A lower bound from overlapping impurity models for a C₁₀H₁₀ non-Kekulé diradical with one triangle in the Hubbard model

The molecule is C₁₀H₁₀, with the SMILES [CH2]C(=CC=C)C([CH2])=C1C=C1. Its 10 carbons, numbered in that order, have one π orbital each, and the 10 bonds are 1–2–3–4–5, 6–7, 8–9–10, 2–6, 6–8 and 8–10. The Hamiltonian is H = −t Σ hᵢⱼ + U Σ nᵢ↑nᵢ↓, where hᵢⱼ = Σσ (c†ᵢσ cⱼσ + h.c.) hops along a bond. Here t = 1 and U = 1, so energies are in units of t.

We bound E₀, the lowest energy of this finite lattice model with 10 π electrons, by writing H as small impurity models plus free electrons.

Bounds are rounded outwards (lower ones down, upper ones up). Gaps and their percentages come from the printed numbers.

The Hückel levels are −2.340, −1.830, −1.261, −0.706, 0, 0.486, 1 (twice), 1.519 and 2.131, so 10 free electrons close a shell below a gap of 0.486. The best determinant found gives −9.629 and a Lanczos vector of spin 0 over 63,504 determinants gives E₀ ≤ −9.798. The difference, 0.169, serves as the correlation energy.

Let P be the spin-summed density matrix of free electrons at a temperature τ. For τ = 0.1, the best of seven tried for single atoms, the chemical potential is 0.24 and the occupations, each rounded from its full value, are over 1.99 (×4), 1.84, 0.16 and under 0.01 (×4). In P, atom i is tied to just one other orbital, its bath fᵢ ∝ Σ Pᵢⱼcⱼ over j ≠ i. Since n↑n↓ = 0.5(n − 1)² + 0.5(n − 1), we take from H, for each atom, the two-orbital piece 0.5(nᵢ − 1)² − vΣσ(c†ᵢσfᵢσ + h.c.) + a(nᵢ − 1) + b(Σσ f†ᵢσfᵢσ − 1), with fᵢ normalized. What remains has no interaction, and the lowest energies of all the parts add up to a lower bound, although the fᵢ overlap. A piece's lowest energy is taken over all electron numbers. Below, fᵢ is row i of 100P, rounded and without its smallest entries, for the first of the equivalent atoms; v, a and b are tuned; and the slack is the piece's mean in the symmetry-averaged trial state less its bound.

atoms | fᵢ ∝ | v | a | b | energy ≥ | slack
1 | 72c₂ − 27c₃ + 27c₅ − 27c₇ − 19c₄ − 8c₈ − 3c₆ + 3c₉ + 3c₁₀ | 0.15 | −0.07 | 0.13 | −0.1608 | 0.054
2 | 72c₁ + 53c₃ + 37c₆ − 19c₅ − 5c₉ − 5c₁₀ − 3c₇ + 3c₈ | 0.51 | −0.56 | −0.46 | −0.8079 | 0.019
3 | 59c₄ + 53c₂ − 28c₅ − 27c₁ − 16c₇ − 5c₈ | 0.35 | 0.04 | 0.43 | −0.5512 | 0.034
4 | 78c₅ + 59c₃ − 19c₁ − 6c₆ | 0.56 | −0.52 | −0.38 | −0.9031 | 0.011
5 | 78c₄ − 28c₃ + 27c₁ − 19c₂ + 11c₇ + 3c₈ | 0.24 | −0.05 | 0.24 | −0.3208 | 0.025
6 | 81c₇ + 40c₈ + 37c₂ − 7c₉ − 7c₁₀ − 6c₄ − 3c₁ | 0.34 | −0.33 | −0.3 | −0.4784 | 0.029
7 | 81c₆ − 27c₁ − 20c₉ − 20c₁₀ − 16c₃ + 13c₈ + 11c₅ − 3c₂ | 0.21 | −0.16 | −0.17 | −0.2454 | 0.038
8 | 59c₉ + 59c₁₀ + 40c₆ + 13c₇ − 8c₁ − 5c₃ + 3c₂ + 3c₅ | 0.51 | −0.2 | −0.63 | −0.8552 | 0.023
9, 10 | 70c₁₀ + 59c₈ − 20c₇ − 7c₆ − 5c₂ + 3c₁ | 0.38 | 0.13 | −0.27 | −0.6030 | 0.016

The 10 pieces add up to at least −5.5288. H's one-body matrix less theirs has eigenvalues e = −0.7972, −0.3479, 0.0158, 0.2318, 0.2368, 0.2447, 0.4542, 0.5114, 0.8323 and 1.8881, and the remainder is Σ e(n − 1) over those orbitals. With 10 electrons Σ e(n − 1) is at least −4.592, so E₀ ≥ −4.592 − 5.5288 = −10.1208. The 10 pieces' slacks add up to 0.265, which is 82% of the 0.3228 between this and the upper bound. The pieces take so much hopping that the gap at the Fermi level shrinks from 0.486 to 0.0079 in the remainder.

With P unrounded, τ sets how far the baths reach. A piece can also be a bond with its baths (orthogonalized to it and each other), any one-body terms and tuned shares of U. Each bound is found and verified in about 0.5 s for atoms and 1.0 s for bonds, and gaps are shares of the correlation energy.

τ | neighbours' share of Σ Pᵢⱼ², i ≠ j | E₀ ≥ from 10 atoms | gap | E₀ ≥ from 10 bonds | gap
0.1 | 88% | −10.078 | 166% | −9.878 | 47%
0.2 | 92% | −10.190 | 232% | −9.896 | 58%
0.3 | 95% | −10.218 | 249% | −9.906 | 64%
0.5 | 97% | −10.258 | 272% | −9.924 | 75%
0.7 | 99% | −10.310 | 303% | −9.932 | 79%
1 | 99% | −10.366 | 336% | −9.940 | 84%
2 | >99.9% | −10.434 | 376% | −9.955 | 93%

At τ = 0.1, the 11 connected triples with their baths (up to six orbitals, 43 s) give E₀ ≥ −9.820, a gap of 13%. Without baths, the bounds and gaps are −11.469 (989%) for atoms, −10.856 (626%) for bonds, −10.261 (274%) for triples and −9.935 (81%) for connected sets of four. At best, −9.820 ≤ E₀ ≤ −9.798. At other U, the best of those temperatures give:

U | best determinant | E₀ ≤ | τ | E₀ ≥ from atoms | gap | τ | E₀ ≥ from bonds | gap
0.5 | −10.9487 | −10.9913 | 0.1 | −11.0780 | 204% | 0.1 | −11.0117 | 48%
2 | −7.178 | −7.734 | 0.2 | −8.702 | 174% | 0.1 | −8.061 | 59%
4 | −4.257 | −5.268 | 1 | −6.737 | 145% | 1 | −5.673 | 40%
8 | −2.221 | −3.002 | 2 | −4.392 | 178% | 2 | −3.311 | 40%